An exciton in a square quantum well

An electron and a hole with m_h/m_e = 1.5 lie between hard walls at z = 0 and 0.25. With p their relative momentum in the plane and r their distance, H = ½p² − 0.3∂²/∂z_e² − 0.2∂²/∂z_h² − 1/r, in effective atomic units. In the continuum, enclose E, the lowest level with L_z = 0 that is even about the midplane, measured from 8π².

Bounds are rounded outwards (lower ones down, upper ones up), with the costs Δ rounded down, and θ and the lowest K up. Percentages come from the printed bounds, and the one after “at most” is rounded up.

With ρ the distance in the plane, 1/r ≤ 1/ρ gives the two-dimensional level n = 1/2, E ≥ −2.

Subband n is sin(nπz/0.25). The next six pairs of electron and hole subbands of even parity, (2, 2), (1, 3), (3, 1), (2, 4), (3, 3) and (1, 5), cost 3, 16/5, 24/5, 39/5, 8 and 48/5 times 8π² more than the lowest, or at least Δ = 236, 252, 378, 615, 631 and 757. Hydrogen's ground state gives ⟨1/r⟩ ≤ √(2⟨K⟩) for the whole kinetic energy K. The ratio of that bound to K's excess over the threshold falls as K grows. So in the higher subbands it is greatest at their lowest K, about 316, where it's √632/236 ≤ θ = 0.11. So 0.89Δ is left after the attraction. Let V(ρ) be the elements of 1/r from the lowest subband, with V₁ the diagonal one. Keeping that subband alone, the planar well of depth V₁ bounds E from above. Completing a square with each higher subband's remaining cost gives the deeper well W = V₁ + ΣV²/(0.89Δ), which bounds it from below. The table shows three of the V. Its W sums five, unrounded, and charges the rest of the variance to the sixth Δ.
ρ | 1/ρ | V₁ | V to (2, 2) | V to (1, 3) | V to (3, 1) | variance of 1/r | W | 0.93/ρ + 0.17
0.01 | 100 | 32.1 | 13 | −6.7 | −6.7 | 650 | 33.8 | 93.2
0.02 | 50.0 | 24.1 | 7.9 | −4.2 | −4.2 | 180 | 24.7 | 46.7
0.03 | 33.3 | 19.7 | 5.4 | −2.9 | −2.9 | 69 | 19.9 | 31.2
0.05 | 20.0 | 14.5 | 2.9 | −1.6 | −1.6 | 17 | 14.6 | 18.8
0.09 | 11.1 | 9.51 | 1.1 | −0.63 | −0.63 | 2.2 | 9.52 | 10.5
0.2 | 5.00 | 4.78 | 0.19 | −0.11 | −0.11 | 0.062 | 4.79 | 4.82
0.3 | 3.33 | 3.26 | 0.065 | −0.038 | −0.038 | 0.0073 | 3.26 | 3.27
0.5 | 2.00 | 1.98 | 0.015 | −0.0090 | −0.0090 | 4.1e-4 | 1.98 | 2.03
0.9 | 1.11 | 1.11 | 0.0027 | −0.0016 | −0.0016 | 1.3e-5 | 1.11 | 1.20
2 | 0.500 | 0.500 | 2.5e-4 | −1.5e-4 | −1.5e-4 | 1.1e-7 | 0.500 | 0.635
The last column is proved to exceed W, so E ≥ −0.17 − 0.93²/(2·0.5²) ≥ −1.90. The mean squared separation along z is 0.0625·(1/6 − 1/π²) ≈ 0.00408, so far out V₁ ≈ 1/ρ − 0.00204/ρ³.

Fine staircases put V₁'s level between −1.54426 and −1.54120, so E ≤ −1.54120. All the V² add up to the variance of 1/r in the lowest subband, so W's sum can stop after a few terms, with the remainder charged to the next Δ:
terms | next Δ | lower | gap/binding | seconds
0 | 236 | −1.55351 | 0.80% | 0.7
1 | 252 | −1.55308 | 0.77% | 0.7
2 | 378 | −1.55122 | 0.65% | 0.7
3 | 615 | −1.54997 | 0.57% | 0.7
5 | 757 | −1.54968 | 0.55% | 0.7
So one subband misses at most 0.56% of the binding energy, which is taken at the upper bound. The staircases' own error is 36% of the last gap.

The one-subband state has ⟨ρ⟩ ≈ 0.608 and ⟨V₁⟩ ≈ 2.79, and ⟨V²⟩/Δ is 0.53/236 ≈ 0.0022 for (2, 2), 0.15/252 ≈ 6.0e-4 for (1, 3), 0.15/378 ≈ 4.0e-4 for (3, 1), 0.053/615 ≈ 8.6e-5 for (2, 4) and 0.22/631 ≈ 3.5e-4 for (3, 3) (uncertified).

Scaling the width, with each E measured from its own subband:
width | θ | lower | upper | gap/binding
0.075 | 0.032 | −1.81198 | −1.80968 | 0.13%
0.15 | 0.064 | −1.68064 | −1.67606 | 0.27%
0.2 | 0.085 | −1.61034 | −1.60393 | 0.40%
0.25 | 0.11 | −1.54968 | −1.54120 | 0.55%
0.3 | 0.13 | −1.4965 | −1.4857 | 0.73%